Rydberg blockade on a 19-site patch of the square lattice, at detuning Δ = 1.5

19 atoms sit on a square grid of spacing 1 (dots are empty):
  .  .  .  1  .  .
  .  .  2  3  4  .
  .  5  6  7  8  .
  9 10 11 12 13 14
  . 15 16 17 18  .
  .  .  . 19  .  .
A radius of 1.6 blockades 51 pairs. No such pair may be doubly excited. In units of half the Rabi frequency, H = −Σ σˣᵢ − Δk on the allowed configurations, where k counts excited atoms and Δ = 1.5. Bound the lowest energy E₀.

Bounds, including those on Hψ/ψ, ⟨k⟩ and the cliques' levels, are rounded outwards (lower ones down, upper ones up). Widths come from the printed bounds.

Keeping the blockade only inside the cliques {1,3,4}, {2,5,6}, {7,8,12,13}, {9}, {10,11,15,16}, {14}, {17,18,19} enlarges the space, which can only lower the energy. Each clique is then a superatom whose drive grows as √size, with lowest level −(1.5 + √(2.25 + 4×4))/2 > −2.887, −(1.5 + √(2.25 + 4×3))/2 > −2.638 and −(1.5 + √(2.25 + 4×1))/2 = −2, so E₀ ≥ −2×2.887 − 3×2.638 − 2×2 = −17.688.

Off-diagonal elements are ≤ 0, so E₀ ≥ min Hψ/ψ for any ψ > 0 (Barta). The N(k) configurations with k excitations leave at most F(k) atoms free to be excited. Take ψ = 0.85ᵏ. Then Hψ/ψ (last column) is lowest for an excited set that leaves the most free:
k | N | such a set | its free atoms | F | −k/0.85 − 1.5k − 0.85F ≥
0 | 1 | {} | {1…19} | 19 | −16.15
1 | 19 | {1} | {5…19} | 15 | −15.43
2 | 120 | {14,19} | {1…7,9,10,11,12,15} | 12 | −15.56
3 | 310 | {1,5,15} | {7,8,12,13,14,17,18,19} | 8 | −14.83
4 | 321 | {1,5,15,19} | {7,8,12,13,14} | 5 | −14.96
5 | 119 | {2,4,12,14,19} | {9,10,15} | 3 | −15.94
6 | 11 | {1,5,7,14,15,17} | {} | 0 | −16.06
So this ψ gives E₀ ≥ −16.15. From above, ψ = 1ᵏ weights the rows by N×1ᵏ ≈ 1, 19, 120, 310, 321, 119, 11. The unrounded weights give ⟨k⟩ ≥ 3.478, so E₀ ≤ −(1.5 + 2/1)⟨k⟩ ≤ −12.17.

Now let ψ be any function of k. Barta gives E₀ ≥ −15.37 if every ratio r(k) = ψ(k+1)/ψ(k) has F(k)r(k) ≤ 15.37 − 1.5k − k/r(k−1). Rounding each down:
  r(0) = 15.37/19 → 0.808
  r(1) = (15.37 − 1.5 − 1/0.808)/15 → 0.842
  r(2) = (15.37 − 3 − 2/0.842)/12 → 0.832
  r(3) = (15.37 − 4.5 − 3/0.832)/8 → 0.908
  r(4) = (15.37 − 6 − 4/0.908)/5 → 0.992
  r(5) = (15.37 − 7.5 − 5/0.992)/3 → 0.943
and finally 15.37 − 9 − 6/0.943 ≈ 0.0073 ≥ 0. This is a tridiagonal eigenproblem with squared off-diagonals (k+1)F(k) = 19, 30, 36, 32, 25, 18. Rayleigh's upper bound replaces F(k) by its mean (k+1)N(k+1)/N(k), giving 19, 2²×120/19 ≈ 25.3, 3²×310/120 ≈ 23.3, 4²×321/310 ≈ 16.6, 5²×119/321 ≈ 9.27, 6²×11/119 ≈ 3.33.

Or each excited atom brings its own factor:
atoms | neighbours | factor | true occupation ≈
1, 9 | 1: {2,3,4} | 1.06 | 0.18
14, 19 | 14: {8,13,18} | 1.09 | 0.71
4, 15 | 4: {1,3,7,8} | 0.91 | 0.46
2, 5 | 2: {1,3,5,6,7} | 0.91 | 0.32
18 | 18: {12,13,14,17,19} | 0.79 | 0.01
3, 10 | 3: {1,2,4,6,7,8} | 0.59 | 0.07
8, 16 | 8: {3,4,7,12,13,14} | 0.79 | 0.01
13, 17 | 13: {7,8,12,14,17,18} | 0.7 | 0.03
6 | 6: {2,3,5,7,10,11,12} | 0.79 | 0.02
7, 11 | 7: {2,3,4,6,8,11,12,13} | 0.7 | 0.07
12 | 12: {6,7,8,11,13,16,17,18} | 0.83 | 0.51
Of the 901 configurations, none is worse than the first of these three:
  {1,6,8,9,16,18} excited, none free: −9 − 2/1.06 − 4/0.79 ≥ −15.951
  {2,4,10,12,14,19} excited, none free: −9 − 2/0.91 − 1/0.59 − 1/0.83 − 2/1.09 ≥ −15.933
  {1,5,7,14,15,17} excited, none free: −9 − 1/1.06 − 2/0.91 − 2/0.7 − 1/1.09 ≥ −15.916
So E₀ ≥ −15.951, against −16.15 with one factor.

Barta's and Rayleigh's bounds, each optimized separately, with parameters counted after symmetry and widths relative to the 4.1469 that driving provably gains below −9:
  ψ(k), from the two tridiagonal eigenvalues (6 parameters): [−15.3666, −12.3094], 74%
  a factor per excited atom (11 parameters): [−15.9241, −12.9905], 71%
  × a function of k (16 parameters): [−14.6032, −13.0077], 38%
  × a factor per free atom (27 parameters, 0.1 s): [−13.6213, −13.1213], 12%
  × pair factors at distance 2 in the blockade graph (57 parameters, 0.2 s): [−13.4483, −13.1263], 7.8%
  eigenvector (all 901 configurations): [−13.1470, −13.1469]

Elsewhere ψ(k) gives [−3.97, −3.67] at Δ = −4, [−10.10, −8.22] at Δ = 0, [−17.57, −14.30] at Δ = 2 and [−120.89, −120.16] at Δ = 20. For large Δ the ends approach −6Δ − 18/Δ and −6Δ − 3.33/Δ.